Flux 0 or π in the spinless t–V model on the diamond chain

Spinless fermions move on an infinite one-dimensional lattice with sites A, B and C in each cell. Each cell's bonds, with the far end's cell offset in brackets, are A–B, A–C, B–A(1), C–A(1). Coordination numbers are 4 for A, and 2 for B and C.

  H = Σ_bonds [−t T_ij + V n_i n_j],

with T_ij = c†_i c_j + h.c. and n_i = c†_i c_i. Here t = 1 and V = −1. In a second model t has the opposite sign on B–A(1), in every cell. Which has the lower ground-state energy per site e, at n = 1/6, 1/3, 1/2, 2/3 and 5/6 fermions per site?

Bounds are rounded outwards (lower ones down, upper ones up), and a tiny safety margin can shift even round values. Gaps come from the printed numbers.

Only the product of signs around a ring matters. The mean diagonal element of the k-th power of the matrix −t_ij sums closed walks of k steps. For k = 2 to 6 it is 8/3, 0, 16, 0 and 320/3 in the first model, and 8/3, 0, 32/3, 0 and 128/3 in the second, so rings of four sites tell them apart.

Lower bounds come from Anderson's argument. In a symmetry-averaged state equivalent terms have equal means, so one cell of H − μ Σ n_i has the same mean as any cluster operator h with the same total coefficient for each type of term. That mean is at least the lowest level of h over all particle numbers. The equivalent sites are B ~ C. In the second model the symmetries may change signs of c, so within a type a hopping on a reversed bond counts with a minus sign. The coefficients are optimized on the sites A0 B0 C0 A1 B1 C1, and then on A0 B0 C0 A1 B1 C1 A2 B2 C2 A3 B3 C3 A4, in 4 s a point. Sites are named by position, so B1 is site B of cell 1. Upper bounds are from matrix-product states of bond dimension up to 56. The gap between the two is given relative to the energy that the upper bound gains over uncorrelated sites, filled at random.

For the first model at n = 1/2, with sites numbered from 1 as listed, the coefficients on six sites, at μ = −1.2, round to
  h = −0.57(T_12 + T_13)/2 − 1.72(T_24 + T_34)/2 − 1.71(T_45 + T_46)/2 − 0.7(n_1 n_2 + n_1 n_3)/2 − 1.09(n_2 n_4 + n_3 n_4)/2 − 2.21(n_4 n_5 + n_4 n_6)/2 + 0.28 n_1 + 0.92 n_4 + 1.08(n_2 + n_3)/2 + 1.32(n_5 + n_6)/2.
With 0, 1, 2, … fermions the lowest levels are about 0.00, −1.00, −1.066, −1.055, −1.062, −1.059, −0.40. The proved minimum gives e ≥ [−1.0658 − 1.2 × 1.5]/3 ≥ −0.9553. A separate certificate, not shown, has less rounded coefficients, and its own minimum over all particle numbers gives −0.9546.

For the second, the coefficients on six sites, at μ = −1.203, round to
  h = −0.177 T_12 − 0.177 T_13 + 1.046 T_24 − 1.046 T_34 − 1.554(T_45 + T_46)/2 − 0.354 n_1 n_2 − 0.354 n_1 n_3 − 1.228 n_2 n_4 − 1.228 n_3 n_4 − 0.836(n_4 n_5 + n_4 n_6)/2 + 0.293 n_1 + 0.91 n_4 + 0.964 n_2 + 0.965 n_3 + 0.477(n_5 + n_6)/2.
The levels are about 0.00, −1.078, −1.079, −1.068, −1.079, −1.078, −0.39. The proved minimum gives e ≥ [−1.0790 − 1.203 × 1.5]/3 ≥ −0.9612. A separate certificate with less rounded coefficients gives −0.9611.

The table's other lower bounds, including all those on 13 sites, come from separate certificates that are not shown. Unless stated otherwise, what follows uses the better lower bound in each row.
n | model | lower bound, 6 sites | lower bound, 13 sites | upper bound | uncorrelated sites | gap
1/6 | first | −0.4715 | −0.4401 | −0.4341 | −0.0370 | 1.5%
1/6 | second | −0.3802 | −0.3782 | −0.3586 | −0.0370 | 6.1%
1/3 | first | −0.7552 | −0.7186 | −0.7062 | −0.1481 | 2.2%
1/3 | second | −0.7575 | −0.7562 | −0.7560 | −0.1481 | 0.033%
1/2 | first | −0.9546 | −0.9255 | −0.9055 | −0.3333 | 3.5%
1/2 | second | −0.9611 | −0.9555 | −0.9501 | −0.3333 | 0.88%
2/3 | first | −1.1538 | −1.1320 | −1.1144 | −0.5926 | 3.4%
2/3 | second | −1.1568 | −1.1546 | −1.1543 | −0.5926 | 0.053%
5/6 | first | −1.3334 | −1.3041 | −1.2978 | −0.9259 | 1.7%
5/6 | second | −1.2476 | −1.2441 | −1.2303 | −0.9259 | 4.5%

The second energy minus the first lies, at
  n = 1/6: between −0.3782 + 0.4341 = 0.0559 and −0.3586 + 0.4401 = 0.0815, so the first model is lower.
  n = 1/3: between −0.7562 + 0.7062 = −0.05 and −0.7560 + 0.7186 = −0.0374, so the second model is lower.
  n = 1/2: between −0.9555 + 0.9055 = −0.05 and −0.9501 + 0.9255 = −0.0246, so the second model is lower.
  n = 2/3: between −1.1546 + 1.1144 = −0.0402 and −1.1543 + 1.1320 = −0.0223, so the second model is lower.
  n = 5/6: between −1.2441 + 1.2978 = 0.0537 and −1.2303 + 1.3041 = 0.0738, so the first model is lower.
The 6-site bounds already decide n = 1/6, 1/3, 2/3 and 5/6. By continuity the two energies cross between n = 1/6 and 1/3, and between n = 2/3 and 5/6.